Exactly solvable pieces for the mixed-spin (1/2, 5/2) Heisenberg model on a modulated face-centred cubic lattice, J = (−1, 3/4, 1)

Spins 1/2 (A sites) and 5/2 (B sites) sit on an infinite face-centred cubic lattice with a periodic pattern of couplings. Its 3D cell has two sites (A, B), and A(1,0,0) is A shifted by (1,0,0) cells. Each cell's twelve bonds form three symmetry classes:
class 1, J₁ = −1: A–A(1,0,0), A–A(0,1,0) (making sheets)
class 2, J₂ = 3/4: A–B, A–B(1,0,0), A–B(0,−1,0), A–B(0,0,−1), A–B(1,−1,0), A–B(1,0,−1), A–B(0,−1,−1), A–B(1,−1,−1) (making a connected net)
class 3, J₃ = 1: B–B(1,0,0), B–B(0,1,0) (making sheets)
H = Σ J Sᵢ·Sⱼ counts each bond once, with ħ = 1. Bound the ground-state energy per site, e.

Decimal bounds are rounded outwards (lower ones down, upper ones up). Gaps and percentages come from the printed numbers.

Let cₖ be the mean of ⟨S·S⟩ over class k. The classes have 1, 4 and 1 bonds per site, so e = −c₁ + 3c₂ + c₃. An operator inequality on a small piece, averaged over its symmetry copies, constrains c₁, c₂ and c₃ in any state. Minimizing e under such constraints gives a lower bound. A piece's sites are numbered as listed, and a sum of spins shares its letter with its quantum number.

Single bonds allow −3/4 ≤ c₁ ≤ 1/4 for spins 1/2 and 1/2, −7/4 ≤ c₂ ≤ 5/4 for spins 1/2 and 5/2 and −35/4 ≤ c₃ ≤ 25/4 for spins 5/2 and 5/2, so e ≥ −57/4, with the optimum c = (1/4, −7/4, −35/4).

Stars.
(a) On the eight-arm star {A, B, B(1,0,0), B(0,−1,0), B(0,0,−1), B(1,−1,0), B(1,0,−1), B(0,−1,−1), B(1,−1,−1)}, K = S₂+…+S₉ and T = S₁+K give S₁·K = (1/2)T(T+1) − (1/2)K(K+1) − 3/8, with minimum −21/2 at (K, T) = (20, 39/2) (next −10 at (19, 37/2), then −19/2 at (18, 35/2)). Its eight bonds of class 2 give 8c₂ ≥ −21/2, which the last optimum's −14 violates.
(b) On the twelve-arm star {B, A, A(−1,0,0), A(0,1,0), A(0,0,1), A(−1,1,0), A(−1,0,1), A(0,1,1), A(−1,1,1), B(1,0,0), B(−1,0,0), B(0,1,0), B(0,−1,0)}, K = S₂+…+S₁₃ and T = S₁+K give S₁·K = (1/2)T(T+1) − (1/2)K(K+1) − 35/8, with minimum −75/2 at (K, T) = (14, 23/2) (next −35 at (13, 21/2), then −65/2 at (12, 19/2)). Its eight class-2 and four class-3 bonds give 8c₂ + 4c₃ ≥ −75/2, which the last optimum's −49 violates.
By c₁ ≤ 1/4, (a) and (b), e = (−c₁) + (1/8)(8c₂) + (1/4)(8c₂ + 4c₃) ≥ −1/4 − 21/16 − 75/8 = −175/16, now at c = (1/4, −21/16, −27/4).

Simplices.
(c) On the tetrahedron {A, A(0,1,0), B, B(1,0,0)}, T = S₁+S₂+S₃+S₄ gives S₁·S₂ + S₁·S₃ + S₁·S₄ + S₂·S₃ + S₂·S₄ + S₃·S₄ = (1/2)T(T+1) − 19/2, with minimum −19/2 at T = 0 (next −17/2 at 1, then −13/2 at 2). Its bonds 1–2 (class 1), 1–3, 1–4, 2–3, 2–4 (class 2) and 3–4 (class 3) give c₁ + 4c₂ + c₃ ≥ −19/2, which the last optimum's −47/4 violates.
The new optimum also rests on a piece of an earlier kind.
(d) On the four-arm star {B, B(1,0,0), B(−1,0,0), B(0,1,0), B(0,−1,0)}, K = S₂+S₃+S₄+S₅ and T = S₁+K give S₁·K = (1/2)T(T+1) − (1/2)K(K+1) − 35/8, with minimum −55/2 at (K, T) = (10, 15/2) (next −25 at (9, 13/2), then −45/2 at (8, 11/2)). Its four bonds of class 3 give 4c₃ ≥ −55/2, which the last optimum's −27 satisfies.
By c₁ ≤ 1/4, (d) and (c), e = (7/4)(−c₁) + (1/16)(4c₃) + (3/4)(c₁ + 4c₂ + c₃) ≥ −7/16 − 55/32 − 57/8 = −297/32, now at c = (1/4, −23/32, −55/8).

Complete multipartite pieces.
(e) On the complete multipartite graph of 1 + 1 + 3 sites {B, B(0,−1,0), A, A(−1,0,0), A(0,0,1)}, K = S₃+S₄+S₅ and T = S₁+S₂+K give S₁·S₂ + S₁·K + S₂·K = (1/2)T(T+1) − (1/2)K(K+1) − 35/4, with minimum −41/4 at (K, T) = (3/2, 1/2) (next −35/4 at (1/2, 1/2) and (3/2, 3/2), then −29/4 at (1/2, 3/2)). Its bonds 1–3, 1–4, 1–5, 2–3, 2–4, 2–5 (class 2) and 1–2 (class 3) give 6c₂ + c₃ ≥ −41/4, which the last optimum's −179/16 violates.
By c₁ ≤ 1/4, (d) and (e), e = (−c₁) + (1/8)(4c₃) + (1/2)(6c₂ + c₃) ≥ −1/4 − 55/16 − 41/8 = −141/16, now at c = (1/4, −9/16, −55/8).

Pieces with weighted inner bonds.
(f) On the square pyramid {A, B, B(1,−1,0), B(1,0,0), B(0,−1,0)}, K = S₂+S₃, L = S₄+S₅, M = K+L and T = S₁+M give 4S₁·M + K·L = 2T(T+1) − (3/2)M(M+1) − (1/2)L(L+1) − (1/2)K(K+1) − 3/2, with minimum −33 at (K, L, M, T) = (5, 5, 1, 1/2) and (5, 5, 2, 3/2) (next −32 at (5, 5, 3, 5/2)). Its bonds 1–2, 1–3, 1–4, 1–5 (class 2) and 2–4, 2–5, 3–4, 3–5 (class 3), counted with their weights, give 16c₂ + 4c₃ ≥ −33, which the last optimum's −73/2 violates.
By c₁ ≤ 1/4, (d) and (f), e = (−c₁) + (1/16)(4c₃) + (3/16)(16c₂ + 4c₃) ≥ −1/4 − 55/32 − 99/16 = −261/32, now at c = (1/4, −11/32, −55/8).

Trial states give upper bounds.
Put the whole cell up, reversing with each step along the first or second axis. Then 2 of 2, 4 of 8 and 2 of 2 bonds are antiparallel, so c = (−1/4, 0, −25/4) and e ≤ −6.
On each antiparallel bond of class 2 or 3, with i up and j down, now apply exp(−2iθ SˣᵢSʸⱼ), and write s = sin θ, u = cos θ. These gates commute, and a partner of spin S shortens a site's mean spin by u^(2S). Summing 2S over a site's partners gives m = 20 (A) and 24 (B). With g = uᵐ⁻¹, a gated bond's ⟨S·S⟩ is multiplied by gᵢgⱼ + s(gᵢ + gⱼ), and any other's by u^(2S) for each partner that its ends don't share:
  c₁ = −(1/4)u⁴⁰
  c₂ = (5/8)u²⁴ − (5/8)u⁴² − (5/8)su¹⁹ − (5/8)su²³
  c₃ = −(25/4)u⁴⁶ − (25/2)su²³
At s = 0.05, c ≈ (−0.23779, −0.04737, −6.50760) and e ≤ −6.4119.

Each row keeps the pieces above it, except in the last column. Gaps run from the exact fractions above to the −6.4119 of the gated state, relative to its magnitude.
pieces added | inequalities kept for these pieces (the strongest for each left side) | e ≥ | gap | e ≥ from these and single bonds
single bonds | 6 | −14.2500 | 122% | −14.2500
stars | 13 | −10.9375 | 71% | −10.9375
simplices | 3 | −9.2813 | 45% | −9.5000
complete multipartite pieces | 13 | −8.8125 | 37% | −8.8500
pieces with weighted inner bonds | 315 | −8.1563 | 27% | −8.1645
The last column also rests on:
  2c₂ + c₃ ≥ −35/4, from equal weights on the triangle {A, B, B(1,0,0)}
  4c₂ + 4c₃ ≥ −30, from equal weights on the square pyramid {A, B, B(1,−1,0), B(1,0,0), B(0,−1,0)}
  21c₂ + 33c₃ ≥ −235, from weights 11 (1–2, 1–3, 1–4, 1–5) and 5 (3–4, 3–5) on the 5-site piece {B, B(−1,0,0), A, B(1,0,0), B(0,−1,0)}
  for simplices, e = (3/2)(−c₁) + (1/2)(2c₂ + c₃) + (1/2)(c₁ + 4c₂ + c₃) ≥ −3/8 − 35/8 − 19/4 = −19/2
  for complete multipartite pieces, e = (−c₁) + (2/5)(6c₂ + c₃) + (3/20)(4c₂ + 4c₃) ≥ −1/4 − 41/10 − 9/2 = −177/20
  for pieces with weighted inner bonds, e = (−c₁) + (13/74)(16c₂ + 4c₃) + (1/111)(21c₂ + 33c₃) ≥ −1/4 − 429/74 − 235/111 = −3625/444
Of the inequalities kept in all rows together, 335 aren't printed above, as no bound in the table needs them.

So −8.1563 ≤ e ≤ −6.4119. The gated state leaves slack 0.4878 in c₁ ≤ 1/4, 1.4696 in (d) and 6.2117 in (f). Multiplied by 1, 1/16 and 3/16, that is 28%, 5% and 67% of the gap of 1.7444. With e ≤ −6.4119, single bonds and the lettered inequalities force −1.313 ≤ c₂ ≤ 0.238; −6.875 ≤ c₃ ≤ −2.224.

Varying J₃ alone also uses:
  24c₂ + 4c₃ ≥ −36, from weights 6 (1–2, 1–3, 1–4, 1–5) and 1 (2–4, 2–5, 3–4, 3–5) on the square pyramid {A, B, B(1,−1,0), B(1,0,0), B(0,−1,0)}
  32c₂ + 4c₃ ≥ −40, from weights 8 (1–2, 1–3, 1–4, 1–5) and 1 (2–4, 2–5, 3–4, 3–5) on the square pyramid {A, B, B(1,−1,0), B(1,0,0), B(0,−1,0)}
  48c₂ + 4c₃ ≥ −50, from weights 6 (1–2, 1–3, 1–4, 1–5, 1–6, 1–7, 1–8, 1–9) and 1 (2–3, 4–5, 6–7, 8–9) on the four-triangle windmill {A, B, B(0,−1,0), B(1,0,0), B(1,−1,0), B(0,0,−1), B(0,−1,−1), B(1,0,−1), B(1,−1,−1)}
  64c₂ + 4c₃ ≥ −63, from weights 8 (1–2, 1–3, 1–4, 1–5, 1–6, 1–7, 1–8, 1–9) and 1 (2–3, 4–5, 6–7, 8–9) on the four-triangle windmill {A, B, B(0,−1,0), B(1,0,0), B(1,−1,0), B(0,0,−1), B(0,−1,−1), B(1,0,−1), B(1,−1,−1)}
  80c₂ + 4c₃ ≥ −80, from weights 10 (1–2, 1–3, 1–4, 1–5, 1–6, 1–7, 1–8, 1–9) and 1 (2–3, 4–5, 6–7, 8–9) on the four-triangle windmill {A, B, B(0,−1,0), B(1,0,0), B(1,−1,0), B(0,0,−1), B(0,−1,−1), B(1,0,−1), B(1,−1,−1)}
The bound is then a broken line:
J₃ | optimal c | e ≥
0 to 3/20 | (1/4, −21/16, 25/4) | −67/16 + (25/4)J₃
3/20 to 3/16 | (1/4, −17/16, 5/4) | −55/16 + (5/4)J₃
3/16 to 1/4 | (1/4, −13/16, −11/4) | −43/16 − (11/4)J₃
1/4 to 3/8 | (1/4, −5/8, −5) | −17/8 − 5J₃
3/8 to 1/2 | (1/4, −1/2, −6) | −7/4 − 6J₃
1/2 to 3/4 | (1/4, −3/8, −27/4) | −11/8 − (27/4)J₃
3/4 to 2 | (1/4, −11/32, −55/8) | −41/32 − (55/8)J₃